Quantum Max Cut on a bipartite graph with 12 vertices and 16 edges

On 12 qubits, hᵢⱼ = (1 − SWAPᵢⱼ)/2 projects on a singlet. Bound the top eigenvalue λ of Σ hᵢⱼ over the 16 edges 1–2, 1–10, 2–3, 3–4, 3–6, 3–10, 4–5, 5–6, 6–7, 6–9, 7–8, 8–9, 9–10, 9–12, 10–11, 11–12.

Bounds are rounded outwards (lower ones down, upper ones up). Percentages come from the printed bounds, and the share of λ that the matching achieves is rounded down.

Any state's score bounds λ from below. A maximum cut, {1,3,5,7,9,11} | {2,4,6,8,10,12}, takes every edge, and scores 16/2 as a product state. Singlets on the matching 1–2, 3–6, 4–5, 7–8, 9–12, 10–11 leave 1/4 on the other edges, and score 6 + 10/4 = 8.5.

From above, a star of d edges has Σh ≤ (d+1)/2, so the positive parts of 2⟨h⟩ − 1 form a fractional matching. Its dual, yᵢ + yⱼ ≥ 1 with y = 1 on {1,3,5,7,9,11} (0 elsewhere), gives λ ≤ (16 + 6)/2 = 11.

Squares of Hermitian operators are nonnegative, and expand by h² = h and {hᵢⱼ, hᵢₖ} = (hᵢⱼ + hᵢₖ − hⱼₖ)/2. Images are under the 8 symmetries generated by (1 2)(3 10)(4 11)(5 12)(6 9)(7 8) and (1 4 7 12)(2 5 8 11)(3 6 9 10).
  (3 − 2(h₁,₂ + h₁,₁₀))² = 9 − 6(h₁,₂ + h₁,₁₀) − 2h₂,₁₀, weight 5, 8 images
  (5 − 2(h₁,₁₀ + h₃,₁₀ + h₉,₁₀ + h₁₀,₁₁))² = 25 − 10(h₁,₁₀ + h₃,₁₀ + h₉,₁₀ + h₁₀,₁₁) − 2(h₁,₃ + h₁,₉ + h₁,₁₁ + h₃,₉ + h₃,₁₁ + h₉,₁₁), weight 3, 4 images
The weighted sum is ≥ 0, with constant 8×5×9 + 4×3×25 = 660. Dropping non-edges, each coefficient of −h should reach 60:
  1–2, 4–5, 7–8, 11–12: 2×5×6 = 60
  8 edges like 1–10: 5×6 + 3×10 = 60
  3–6, 3–10, 6–9, 9–10: 2×3×10 = 60
So λ ≤ 660/60 = 11.

Diagonalization certifies 10.42411 ≤ λ ≤ 10.42412. Measured from the lower end, the stars are 5.5% off and these squares 5.5%. At level k of a hierarchy, a semidefinite program finds the best sum of squares of degree-k polynomials in Paulis or swaps:
  Pauli level 1 (12 moments): λ ≤ 16.0001, 53% off
  swap level 1 (224 moments, 0.2 s): λ ≤ 10.5337, 1.1% off
  Pauli level 2 (224 moments, 0.6 s): λ ≤ 10.4552, 0.30% off
  swap level 1 plus products of two edges (707 moments, 3 s): λ ≤ 10.42430, 0.0018% off

Uncertified ⟨h⟩ at swap level 1 (in brackets, the top eigenstate), for one edge of each symmetry class: 0.81 (0.83) on 1–2, 0.62 (0.60) on 1–10, 0.57 (0.59) on 3–6.

Total spin 6 scores 0. For each lower total spin S, the top eigenvalue, and its bound from swap level 1 with ⟨hS²⟩ = S(S+1)⟨h⟩ imposed:
  S = 5, irrep [11,1], dimension 12 − 1 = 11: x/2 ≈ 3.281, where x² − 9x + 16 = 0; bound 3.281
  S = 4, irrep [10,2], dimension 66 − 12 = 54: 5.795; bound 5.933
  S = 3, irrep [9,3], dimension 220 − 66 = 154: 7.505; bound 7.876
  S = 2, irrep [8,4], dimension 495 − 220 = 275: 8.854; bound 9.266
  S = 1, irrep [7,5], dimension 792 − 495 = 297: 9.872; bound 10.142
  S = 0, irrep [6,6], dimension 924 − 792 = 132: 10.424; bound 10.528
Only S = 0 has a bound reaching λ.

By the printed squares alone, the matching achieves 8.5/11 ≥ 77.2% of λ.